An acceptor in a spherical valence band under uniaxial strain

The Luttinger parameters are γ₁ = 1 and γ₂ = γ₃ = 0.25. With spin-3/2 matrices J, in effective atomic units, H = 0.8125p² − 0.25(p·J)² + 0.05J_z² − 1/r. Enclose E, the lowest level with F_z = L_z + J_z = 1/2 and odd parity, in the 3D continuum.

Bounds are rounded outwards (lower ones down, upper ones up). Gaps and percentages come from the printed numbers.

The bands' inverse masses are 0.5 and 1.5. At p = 0 the states J_z = 3/2, 1/2, −1/2, −3/2 have energies 0.1125, 0.0125, 0.0125 and 0.1125, so the lowest edge is E₀ = 0.0125. The kinetic energy is ½p·Gp for a 12×12 matrix G, whose symmetric choice has eigenvalues 0 (×4), 1.25 (×6) and 2.25 (×2). The momenta commute, so ½iε_abc J_c can be added to G_ab for free, which makes them 0.5 (×10) and 3.5 (×2).

The kinetic energy is at least 0.25p², and the sector's lowest Coulomb level has n = 2, so E ≥ −1/(2·0.5·2²) + 0.0125 ≥ −0.2375. From above, the trial function r e^(−λr) with nℓ, m, spin = 2p, 1, −1/2 has ⟨H⟩ = 0.45λ² − 0.5λ + 0.0125, and λ = 0.56 gives E ≤ −0.1263.

To prove E ≥ ε, show that H − ε has no negative eigenvalue. For a share t of the kinetic energy, write H − ε = [t(p² + λ²)/2 − 1/r] + W. The bracket is diagonal in the Sturmians, which are Coulomb functions with the common exponent λ and ⟨1/r⟩ = 1. Its entries are tλn − 1, with n = radial nodes + ℓ + 1, so only the first few are negative. W is a sum of squares ‖Xψ‖². Projecting each Xψ on a few Sturmians can only lower it, and leaves a finite matrix (Bazley–Fox).

Now every square is projected on n ≤ N + 1 and ℓ ≤ max ℓ + 1. The upper bound is Rayleigh–Ritz's on n ≤ N, with its own λ, and both are checked in interval arithmetic.
N | max ℓ | functions | λ | t | lower | upper | gap/binding | seconds, given λ
2 | 1 | 3 | 0.9 | 0.498 | −0.1949 | −0.164 | 0.15 | 0.1
3 | 2 | 6 | 0.9 | 0.498 | −0.1921 | −0.167 | 0.12 | 0.2
4 | 3 | 13 | 0.9 | 0.498 | −0.19138 | −0.1900 | 0.0068 | 0.2
6 | 5 | 31 | 0.9 | 0.498 | −0.191158 | −0.191006 | 7.5e-4 | 0.2
8 | 6 | 53 | 0.9 | 0.498 | −0.191114 | −0.191075 | 1.9e-4 | 0.2
11 | 7 | 102 | 0.9 | 0.498 | −0.1910977 | −0.1910890 | 4.3e-5 | 0.2
15 | 8 | 162 | 0.9 | 0.498 | −0.1910933 | −0.19109129 | 9.9e-6 | 0.3
21 | 9 | 300 | 0.9 | 0.498 | −0.19109197 | −0.191091584 | 1.9e-6 | 0.6
29 | 11 | 524 | 0.9 | 0.498 | −0.191091683 | −0.191091599 | 4.1e-7 | 2
The binding energy obeys 0.203591599 ≤ E₀ − E ≤ 0.203591683, and relative gaps use its lower end. The earlier lower bound falls short of the best upper one by 23% (heaviest mass).

At N = 11 and ε = −0.1910977, W = ½p·(G − 0.498)p + diag(0.1019077, 0.0019077, 0.0019077, 0.1019077).

Keeping only the lowest angular momenta, at N = 11 and the same λ, with t searched afresh:
max ℓ | its weight in ψ at N = 29 (uncertified) | lower | upper
1 | 0.96276 | −0.1933 | −0.167
3 | 0.03719 | −0.1910998 | −0.191061
5 | 5.0e-5 | −0.1910977 | −0.1910890

The best Ritz function's moments (uncertified), with the first trial's in brackets, are ⟨1/r⟩ ≈ 0.452 (0.280), ⟨r⟩ ≈ 2.82 (4.46), ⟨p²⟩ ≈ 0.858 (0.314), ⟨J_z⟩ ≈ −0.0493 (−0.500) and ⟨J_z²⟩ ≈ 0.697 (0.250).

Other levels, bounded the same way:
sector | level | lower | upper | level − E ≥ | ≤
F_z = 3/2, even | 1 | −0.54640 | −0.54633 | −0.35531 | −0.35523
F_z = 1/2, even | 1 | −0.62867 | −0.62860 | −0.43758 | −0.43750
F_z = 3/2, odd | 1 | −0.18145 | −0.18144 | 0.00964 | 0.00966

The sector's lowest level of H + gJ_z² is concave in g, and its slope is the mean ⟨J_z²⟩. So the chords between lower bounds at ±g and E ≤ −0.191091599 enclose that mean.
g | lower at g | lower at −g | mean ≥ | ≤
0.01 | −0.184369567 | −0.198340721 | 0.672 | 0.725
0.002 | −0.189707276 | −0.192497168 | 0.692 | 0.703
0.0002 | −0.190952321 | −0.191231275 | 0.6963 | 0.6984